Closed-form bounds for a 16-site piece of the square lattice in the Hubbard model

The sites, with one orbital each, lie on a square grid:

 1   2   3   4   5   6
 7   8   9      10  11
    12  13  14  15
            16

The 20 nearest-neighbour bonds are 1–2–3–4–5–6, 7–8–9, 10–11, 12–13–14–15, 1–7, 2–8, 3–9, 5–10, 6–11, 8–12, 9–13, 10–15 and 14–16. The Hamiltonian is H = −t Σ hᵢⱼ + U Σ nᵢ↑nᵢ↓, where hᵢⱼ = Σσ (c†ᵢσ cⱼσ + h.c.) hops along a bond. Here t = 1 and U = 2.4, so energies are in units of t.

We bracket E₀, the lowest energy of this finite lattice model with 16 electrons, from the bond graph and its spectrum. Working figures are rounded, while bounds come from interval arithmetic.

Bounds are rounded outwards (lower ones down, upper ones up), and working figures to the nearest. Gaps and percentages come from the printed bounds.

The graph is bipartite, with the eight sites 1, 3, 5, 8, 11, 13, 15 and 16 on one sublattice and eight on the other, so by Lieb's theorem the ground state has spin 0. Its adjacency matrix A has two zero eigenvalues, and the others are ±x, where y = x² solves y⁷ − 20y⁶ + 148y⁵ − 510y⁴ + 848y³ − 641y² + 181y − 16 = 0. So x = 2.7736, 2.2856, 1.8779, 1.3594, 1.1186, 0.5363 and 0.4120. Dropping the repulsion gives E₀ ≥ −2Σx ≥ −20.727.

Langer and Mattis's bound splits H − 9.6 by spin, into two copies of Tσ + 0.6Σsᵢ(nᵢσ − ½), where Tσ is one spin's hopping and sᵢ = 2nᵢ,−σ − 1 = ±1 is conserved. With s the diagonal matrix of those signs, each is at least −½tr√(A² + 0.36 − 0.6(As + sA)). Changing sign on one sublattice reverses only the last term, so by concavity it can be dropped:
E₀ ≥ 9.6 − tr√(A² + 0.36) ≈ 9.6 − 2(2.8378 + 2.3630 + 1.9714 + 1.4859 + 1.2694 + 0.8047 + 0.7278) − 2×0.6 = −14.5200, and the certified bound is E₀ ≥ −14.521.

Counting closed walks avoids the eigenvalues. From tr A² = 40, Jensen's inequality gives E₀ ≥ 9.6 − 16√(5/2 + 0.36) ≥ −17.459. The graph has 20 bonds, 34 two-bond paths, 56 three-bond paths, 11 three-armed stars, four 4-cycles, 14 tailed 4-cycles and two 6-cycles, so tr A⁴ = 2×20 + 4×34 + 8×4 = 208 and tr A⁶ = 2×20 + 12×34 + 6×56 + 12×11 + 48×4 + 12×14 + 12×2 = 1300. The Gauss rule with these moments of y = x² has nodes at the roots of 18y² − 130y + 91, 0.78541 and 6.43681, with weights 11.14573 and 4.85427. It can only overestimate √(y + 0.36), whose fourth derivative is negative, so E₀ ≥ −14.985, which recovers 84% of the 2.938 that Jensen lost.

For upper bounds, let the two spins fill the negative levels of −A with opposite staggered potentials ±Δ. At Δ = 0.7, with ω = √(x² + Δ²), each eigenvalue ±x contributes −x²/ω to the hopping energy and Δ/ω to the total staggered moment.

x | eigenvalues | ω | x²/ω | Δ/ω
2.7736 | 2 | 2.8606 | 2.6892 | 0.2447
2.2856 | 2 | 2.3904 | 2.1854 | 0.2928
1.8779 | 2 | 2.0041 | 1.7596 | 0.3493
1.3594 | 2 | 1.5290 | 1.2086 | 0.4578
1.1186 | 2 | 1.3196 | 0.9482 | 0.5305
0.5363 | 2 | 0.8818 | 0.3262 | 0.7938
0.4120 | 2 | 0.8122 | 0.2090 | 0.8619
0.0000 | 2 | 0.7000 | 0.0000 | 1.0000

The hopping energy is −18.6524, and the moment per site is m = 0.56635. Each site's double occupancy is (1 − mᵢ²)/4, and uneven moments only lower the total, so this spin-density wave's repulsion is at most 9.6(1 − m²) ≈ 6.5208, and E₀ ≤ −12.131. A self-consistent unrestricted determinant reaches −12.193, with |n↑ − n↓| = 0.73 (16), 0.63 (12), 0.62 (6, 7, 11), 0.60 (1), 0.56 (2, 9), 0.52 (15), 0.51 (4), 0.50 (8, 13), 0.48 (5, 10), 0.40 (3) and 0.38 (14) on the sites in brackets.

A product of singlets puts the two-electron ground state on 1–7, 2–3, 4–5, 6–11, 8–12, 9–13, 10–15 and 14–16 (1.2 − √5.44 = −1.1324 each). The other 12 bonds average to zero, so E₀ ≤ −9.059.

With the unrestricted determinant, −14.521 ≤ E₀ ≤ −12.193, a gap of 19% of that state's binding energy from separate sites. Redoing the closed-form constructions at other U gives:

U | E₀ ≥ | ≤ spin-density wave | ≤ product of singlets | gap to the best of these
0.5 | −19.089 | −18.766 | −14.124 | 1.7%
1 | −17.662 | −16.839 | −12.492 | 4.9%
2 | −15.313 | −13.314 | −9.888 | 15%
4 | −11.951 | −8.671 | −6.627 | 38%
8 | −8.046 | −4.802 | −3.777 | 68%
16 | −4.657 | −2.474 | −1.969 | 88%